Is there a gap in a qutrit chain with the move 02 ↔ 10?

Each site of an infinite chain has the states |0⟩, |1⟩, |2⟩, and H = Σhᵢ, where hᵢ acts on 2 consecutive sites as P₁ + P₂, with orthogonal projectors on
P₁: |02⟩ − |10⟩
P₂: the span of |11⟩, |21⟩, |22⟩
Bound Δ, the infimum of the positive spectrum over all finite defects and domain walls between zero-energy states.

All bounds are rounded outwards (lower ones down, upper ones up). The percentage width comes from the printed bounds.

The moves conserve the count N(1) + N(2). Up to period 3, the repeating patterns on which no term acts are 0 and 012.

Upper bounds. H maps a finite defect in such patterns only to other shapes and positions of it, and any positive level among these is at least Δ. A search of thousands of defects for low levels gave these examples:
- …000 1 000… and …000 2 000… form a closed class, which stays in place. On it 2H = [[1,−1], [−1,1]]. Here there is 1 zero mode, and the next level is 1.
- …000 121 000… and …000 1202 000… form a closed class, which stays in place. On it 2H = [[3,−1], [−1,1]]. Here the lowest level is (2 − √2)/2 ≤ 0.2929.
- …000 21 000…, …000 101 000…, …000 202 000… and …000 1002 000… form a closed class, which stays in place. On it 2H = [[4,−1,−1,0], [−1,2,0,−1], [−1,0,2,−1], [0,−1,−1,2]]. Here the lowest level is at most 0.145363, a root of 2x³ − 8x² + 8x − 1.

On 3 sites, h₁+h₂ splits the strings on which it acts into connected classes:
002 010 (and 1 more with this spectrum): [[1,−1], [−1,1]]/2, eigenvalues 0, 1
011 (and 5 more with this spectrum): 1
021 101 (and 1 more with this spectrum): [[3,−1], [−1,1]]/2, characteristic polynomial 2x² − 4x + 1, eigenvalues (2 − √2)/2, (2 + √2)/2
022 102 110: [[3,−1,0], [−1,2,−1], [0,−1,3]]/2, eigenvalues 1/2, 3/2, 2
111 (and 3 more with this spectrum): 2

Lower bounds. Let εₘ be the least nonzero level of m consecutive terms with open ends. Terms more than 1 apart commute, so their products are ≥ 0, and ‖h‖ ≤ 1. Squaring the block and adding its translates, as Knabe did, then gives Δ ≥ (mεₘ − 1)/(m − 1), which no length below makes positive. Gosset and Mozgunov's weights j(m + 1 − j) on the terms give (28/27)(ε₆ − 3/28) at m = 6. More flexibly, a semidefinite program makes Σᵢⱼhᵢhⱼ/(m − |i − j|) − γΣhᵢ/m + Y⊗1 − 1⊗Y ≥ 0 on the block, where Y acts on the excited states of m − 1 terms, within each class of strings that they connect. Over all translates Y cancels and only distant products are missing, so H² ≥ γH and Δ ≥ γ.
m | largest matrix | εₘ ≥ | in the class of | Gosset–Mozgunov | unknowns in Y | γ | seconds
2 | 3 | 0.2928 | 021 | none | 4 | fails (≈ −0.41) | 0.01
3 | 4 | 0.1453 | 0202 | none | 24 | none | 0.04
4 | 6 | 0.1453 | 00202 | none | 98 | 0.110 | 0.3
5 | 9 | 0.1453 | 000202 | 0.00267 | 370 | 0.145362 | 1
6 | 12 | 0.1453 | 0000202 | 0.0395 | – | not run | 0.3

What mattered at m = 5. Each version of that inequality is limited by a worst block state (uncertified), whose products at distance 0, 1, … add up to about the best γ, in units of its energy. With Y = 0 it has 9.1, 26.4, 29.0, 26.4, 9.1% of its energy on successive terms (averaged over degenerate states), whereas Y forces equal shares.
version | % of its energy in the leading parts of h | products by distance | γ
Y = 0 | P₂: 55, P₁: 45 | 1.000, −1.137, 0.097, ≈0, ≈0 | none
no products beyond distance 1 | P₁: 50, P₂: 50 | 1.000, −1.000 | none
full | P₂: 55, P₁: 45 | 1.000, −0.934, 0.079, ≈0, ≈0 | 0.145362

So 0.145362 ≤ Δ ≤ 0.145363, a width of under 0.001% of the upper bound.